Stretching zero-point energy of iodogermane

Consider the 4 bonds of iodogermane (SMILES [GeH3][I]), leaving out all other motion: 1 is Ge–I (2.549 Å, a = 1.3 Å⁻¹); 2, 3 and 4 are Ge–H (1.538 Å, a = 1.46 Å⁻¹). With Δrᵢ a bond's extension and aᵢ its Morse parameter, let xᵢ = aᵢΔrᵢ ∈ ℝ, pᵢ = −i∂/∂xᵢ and yᵢ = 1 − exp(−xᵢ). Wilson's kinetic matrix and B3LYP/def2-SVP force constants, rounded and without couplings under 0.4%, give symmetric matrices g and f. In cm⁻¹, H = p·gp + y·fy, with

p·gp = 0.61p₁² + 36.1(p₂² + p₃² + p₄²) − 0.26(p₁p₂ + p₁p₃ + p₁p₄) − 0.35(p₂p₃ + p₂p₄ + p₃p₄),
y·fy = 25100y₁² + 32100(y₂² + y₃² + y₄²) + 510(y₁y₂ + y₁y₃ + y₁y₄).

Bound its lowest eigenvalue E. All claims are about this model, not about experiment.

Bounds, including any figure marked "at least", are rounded outwards (lower ones down, upper ones up); within lower bounds, ε and d·η/2 are rounded up, and the bonds' energies down, while the full N is shrunk slightly. The percentages below come from the printed numbers.

Uncoupled, each bond would be a Morse oscillator with energy √(gᵢᵢfᵢᵢ) − gᵢᵢ/4, in all 123.5851 + 3·1067.4554 = 3325.9513. Since |2gᵢⱼpᵢpⱼ| ≤ ε(gᵢᵢpᵢ² + gⱼⱼpⱼ²) for ε = |gᵢⱼ|/√(gᵢᵢgⱼⱼ), and likewise for f, paying for the cross terms leaves the shares (0.916, 0.962, 0.962, 0.962) of the gᵢᵢ and (0.973, 0.991, 0.991, 0.991) of the fᵢᵢ. So E ≥ 116.67 + 3·1042.38 = 3243.81, and with one quantum in bond 1 the next level is at least 3476.33.

Completing a square with any vector field F(x) gives p·gp ≥ div F − F·g⁻¹F. Take F = N(y − η) for a matrix N with diagonal d, so that div F = Σdᵢ(1 − yᵢ), and put η = f⁻¹d/2. What remains is a quadratic form, and

E ≥ tr N − d·η/2 whenever f − Nᵀg⁻¹N ⪰ 0.

For N = diag(113.4, 1067.2, 1067.2, 1067.2) that matrix has the pivots 3970, 470, 353, 7.06, and E ≥ 3315 − 26.69. The choice N = √(gf) makes the matrix vanish. Its trace is half the sum of the harmonic frequencies 247.2, 2142.3, 2158.2, 2158.2, which before their rounding is at least 3352.93405. It has d = (123.54, 1076.47, 1076.47, 1076.47) and η = (0.00195, 0.0168, 0.0168, 0.0168), whose unrounded values give d·η/2 ≤ 27.16974. A rounded version that passes the test exactly is N = [123.53, −3.36, −3.36, −3.36; 4.9, 1076.45, −2.62, −2.62; 4.9, −2.62, 1076.45, −2.62; 4.9, −2.62, −2.62, 1076.45], which gives 3325.711.

From above, take the product of exp(−bᵢ(1 − mᵢ)xᵢ + bᵢyᵢ), with b = (202.8, 29.82, 29.82, 29.82) and means ⟨y⟩ = m = (0.00195, 0.0168, 0.0168, 0.0168). Its energy is 1649.359 (kinetic) + 1649.324 (variances) + 27.325 (m·fm). Ritz's method multiplies it by polynomials in y. Each distance below is to the best opposite bound, 3325.764668 or 3325.764671, relative to the anharmonic correction 27.16974.

method | bound | distance | time
N diagonal | ≥ 3288.31 | 138% | 20 ms
N full (16 entries) | ≥ 3325.76431 | 0.0013% | 3 ms
degree 0 (1 function) | ≤ 3326.01 | 0.90% | 30 ms
degree 2 (15 functions) | ≤ 3325.7682 | 0.013% | 30 ms
degree 4 (70 functions) | ≤ 3325.764677 | 3.3×10⁻⁵% | 30 ms
degree 6 (210 functions) | ≤ 3325.764671 | 1.1×10⁻⁵% | 50 ms

Temple's inequality, with the variance 0.0003176 at degree 6 and the next level's bound 3476.33, gives E ≥ 3325.764668. That beats the full N. So 3325.764668 ≤ E ≤ 3325.764671 for iodogermane, and the uncoupled value is too high by at least 0.18.

Forcing some entries of N to zero, and maximizing its trace again, shows what the 2 kinds of pair with the largest |NᵢⱼNⱼᵢ| are worth; the loss is the fall in the lower bound. Couplings are relative to the geometric mean of the diagonal, and the correlation of the y's is the Ritz state's.

pairs | bonds | in g | in f | correlation | loss
(1,2) (1,3) (1,4) | Ge–I, Ge–H | −0.028 | 0.009 | −0.011 | 12
(2,3) (2,4) (3,4) | Ge–H, Ge–H | −0.005 | 0 | −0.002 | 15

For other masses, recalculate the full N, and the Ritz value at degree 6 with b and m adapted to the new g. A deuteron on bond 2 makes g₂₂ = 18.29 and 3019.9055 ≤ E ≤ 3019.9060.

Gaps and ratios use the printed bounds unless stated. Intermediate decimals and uncertified values are each rounded from full precision. The final lower bound is from Temple's inequality. The rounded N that is printed proves less.